Delsarte–Yudin bounds for 30 pure states on ℂP² with the flat-topped repulsion exp(−(r/0.8)³)

N = 30 pure states of a system with 3 levels act as classical particles. Unit vectors x and y have the distance r = √(1 − |⟨x,y⟩|²). The energy E sums exp(−(r/0.8)³) over all 435 pairs, and E₀ is its minimum. Particles may coincide.

Bounds are rounded outwards (lower ones down, upper ones up). Gaps and the slack on the trial come from the printed bounds.

Write exp(−(r/0.8)³) as f(t), with t = |⟨x,y⟩|². The zonal polynomials of ℂP² are P₁ = (3t − 1)/2, P₂ = (10t² − 8t + 1)/3, P₃ = (35t³ − 45t² + 15t − 1)/4, P₄ = (126t⁴ − 224t³ + 126t² − 24t + 1)/5, P₅ = (462t⁵ − 1050t⁴ + 840t³ − 280t² + 35t − 1)/6, … By the addition theorem, each structure factor S_k = 1 + (1/15) Σ_pairs P_k(t) is a sum of squares. For h = Σ c_k P_k,
E = 450 c₀ − 15 h(1) + Σ_pairs (f − h) + 15 Σ_(k≥1) c_k S_k,
so E₀ ≥ 450 c₀ − 15 h(1) if h ≤ f and c₁, c₂, … ≥ 0. Numerically f = 0.378 + 0.584 P₁ + 0.146 P₂ − 0.0539 P₃ − 0.0368 P₄ − 0.00990 P₅ − 0.00265 P₆ + … The negative P₃ term rules out h = f.

Linear programs find h, and interval arithmetic proves h ≤ f. The dual optimum (uncertified) gives a particle w partners at each contact point t, and its first negative S_k shows the least degree worth trying next.
degree | t (w) with w ≥ 0.01 | f(t) | lower bound | next S_k ≤ −0.002 (k ≤ 20) | seconds
1 | 0.31 (29) | 0.326 | 142.12 | S₂ = −4.0 | 0.02
2 | 0.25 (26.7), 1 (2.3) | 0.281, 1 | 147.490 | – | 0.03

The best of 300 descents puts the particles on 9 sites, to within r = 0.02: 3 sites holding 4 and 6 sites holding 3. Pairs of sites lie at t = 0.208 (×3), 0.237 (×12), 0.253 (×6), 0.257 (×6), 0.274 (×6), 0.286 (×3). Its S_k start 0.0075, 0.16, 6.6, 2.7, 2.3, 4.7. Its verified energy gives 147.490 ≤ E₀ ≤ 147.846. Random positions average 164.30, so the correlation energy (the amount that the upper bound saves) is 16.45. Relative to the correlation energy, the gap is 35% at degree 1 and 2.2% at 2.

A short certificate is exactly
h = 0.36108 + 0.541 P₁ + 0.0979 P₂,
with h ≤ f proved on 18 subintervals. It has h(1) = 0.99998 against f(1) = 1, so E₀ ≥ 147.486. Its slack on the trial is 0.360. From unrounded values, the S_k supply 82.1% of that, including S₁ (17.0%) and S₂ (65.1%). The table shares out the rest, assigning the trial's pairs to the nearest local minimum of f − h.
t | P₁, P₂ | f | h | pairs | share of slack
0.25 | −0.125, −0.125 | 0.28123 | 0.28122 | 399 | 17.7%
1 | 1, 1 | 1.00000 | 0.99998 | 36 | 0.2%

The same h gives E₀ ≥ 0.18054N² − 0.49999N for every N.
N | lower | trial's sites × occupancy | upper
28 | 127.543 | 1×4 + 8×3 | 127.713
29 | 137.334 | 2×4 + 7×3 | 137.623
30 | 147.486 | 3×4 + 6×3 | 147.846
31 | 157.999 | 4×4 + 5×3 | 158.392
32 | 168.873 | 5×4 + 4×3 | 169.257

Must particles come close? If all pairs have r ≥ r₀, h ≤ f is only needed there, and degree 20 gives E ≥ 147.507 for r₀ = 0.02, E ≥ 147.588 for r₀ = 0.05 and E ≥ 147.852 for r₀ = 0.1. The last exceeds the upper bound, so every ground state has a pair with r < 0.1.